Bottom of the lowest band, from local energies, in a tetragonal lattice with space group P4₂/m

A particle in the infinite continuum has H = −∇² + V, where

V = 0.3 C₁ + 0.1 C₂
C₁ = cos x cos z − cos y cos z
C₂ = cos(2x + y) + cos(x − 2y)

The coordinates are the phases bᵢ·r of the cell's reciprocal basis, so ∇² = ∂x² + ∂y² + 0.75∂z², with energies in units of ħ²b₁²/2m. Reciprocal vectors G = (h, j, l) have integer entries, and |G|² = h² + j² + 0.75l². Bound the least energy E₀, which is measured from V's mean.

Bounds are rounded outwards (lower ones down, upper ones up). Percentages come from the printed numbers.

Term by term V ≥ −(0.3×2 + 0.1×2) = −0.8, and subdividing the cell proves V ≥ v = −0.63. To improve on E₀ ≥ −0.63, write H = (∇ + ∇S)†·(∇ + ∇S) + ε, with S real and periodic. Here ε = V + ∇²S − |∇S|² is the local energy of exp(−S). The first term is nonnegative and annihilates exp(−S), so min ε ≤ E₀ ≤ max ε (Barta).

Build S from C₁ and C₂. Each symmetrized wave C below has −∇²C = tC, so its coefficient in ∇Cᵢ·∇Cⱼ is that in CᵢCⱼ times (tᵢ + tⱼ − t)/2.

wave | t | size at most
C₁ | 1.75 | 2
C₂ | 5 | 2
C₃ = cos x cos y | 2 | 1
C₄ = sin x sin y cos z | 2.75 | 1
C₅ = cos 2z | 3 | 1
C₆ = cos 2x + cos 2y | 4 | 2
C₇ = cos 2x cos z − cos 2y cos z | 4.75 | 2
C₈ = cos x cos y cos 2z | 5 | 1
C₉ = cos 2x cos 2z + cos 2y cos 2z | 7 | 2
C₁₀ = sin 2x sin 2y cos z | 8.75 | 1
C₁₁ = cos(3x − y) + cos(x + 3y) | 10 | 2
C₁₂ = cos(3x + y) cos z − cos(x − 3y) cos z | 10.75 | 2
C₁₃ = cos(4x + 2y) + cos(2x − 4y) | 20 | 2

C₁² = 1/2 − C₃ + (1/2) C₅ + (1/4) C₆ − C₈ + (1/4) C₉, so |∇C₁|² = 7/8 − (3/4) C₃ + (1/8) C₅ − (1/16) C₆ + (3/4) C₈ − (7/16) C₉
C₁C₂ = −C₄ − (1/2) C₇ + C₁₀ + (1/2) C₁₂, so ∇C₁·∇C₂ = −2 C₄ − (1/2) C₇ − C₁₀ − C₁₂
C₂² = 1 + C₁₁ + (1/2) C₁₃, so |∇C₂|² = 5 − (5/2) C₁₃

For S = s₁C₁ + s₂C₂, ε has mean −0.875 s₁² − 5 s₂², and its terms include C₁ times 0.3 − 1.75 s₁ and C₂ times 0.1 − 5 s₂.

The coefficients 6/35 and 0.02 would make ∇²S cancel V. Tuned for a term-by-term estimate, S = 0.17 C₁ + 0.02 C₂ gives
ε = −0.0272875 + 0.0025 C₁ + 0.021675 C₃ + 0.0136 C₄ − 0.0036125 C₅ + 0.00180625 C₆ + 0.0034 C₇ − 0.021675 C₈ + 0.01264375 C₉ + 0.0068 C₁₀ + 0.0068 C₁₂ + 0.001 C₁₃.
The waves add up to at most 0.12367 in size, so E₀ ≥ −0.1510.

Tuned for the true minimum, S = 0.16 C₁ + 0.021 C₂ gives
ε = −0.024605 + 0.02 C₁ − 0.005 C₂ + 0.0192 C₃ + 0.01344 C₄ − 0.0032 C₅ + 0.0016 C₆ + 0.00336 C₇ − 0.0192 C₈ + 0.0112 C₉ + 0.00672 C₁₀ + 0.00672 C₁₂ + 0.0011025 C₁₃.
At (π/2, π/2, π), ε ≈ −0.0825, and subdivision proves −0.0832 ≤ ε ≤ 0.041 everywhere.

Since min ε is concave in S, it can be maximized numerically, and then proved by subdivision. The listed waves join S in order of their terms' sizes in the last ε above. The shortfall is measured from the upper end of −0.027904 ≤ E₀ ≤ −0.027903, which Ritz's method and a Schur complement give in 500 fully symmetric functions (the ground state is positive, so it has that symmetry).

waves in S | rounded coefficients of C₁, C₂ | E₀ ≥ | relative shortfall | time
C₁ and C₂ | 0.16, 0.021 | −0.0824 | 195% | 62 ms
+ C₃, C₉ | 0.17, 0.020 | −0.0522 | 87% | 0.3 s
+ C₄, C₈, C₁₂ | 0.17, 0.020 | −0.0425 | 52% | 0.3 s
+ C₅, C₆, C₇, C₁₀, C₁₁, C₁₃ | 0.17, 0.020 | −0.0317 | 14% | 2.3 s
+ 13 more from the previous row's ε | 0.17, 0.020 | −0.02858 | 2.4% | 0.8 s

Add one wave to C₁ and C₂ and optimize again, for six of the eleven others. C₃ with a rounded coefficient of 0.013 gives E₀ ≥ −0.0807 (removing 3.1% of the shortfall) and C₉ with 0.0026 gives −0.0528 (54%). C₄, C₇, C₈ and C₁₂ each remove little or nothing.

Second-order perturbation theory gives −0.3²×(1/2)/1.75 − 0.1²×1/5 ≈ −0.027714, which is provably too high, by about 0.68% of |E₀|.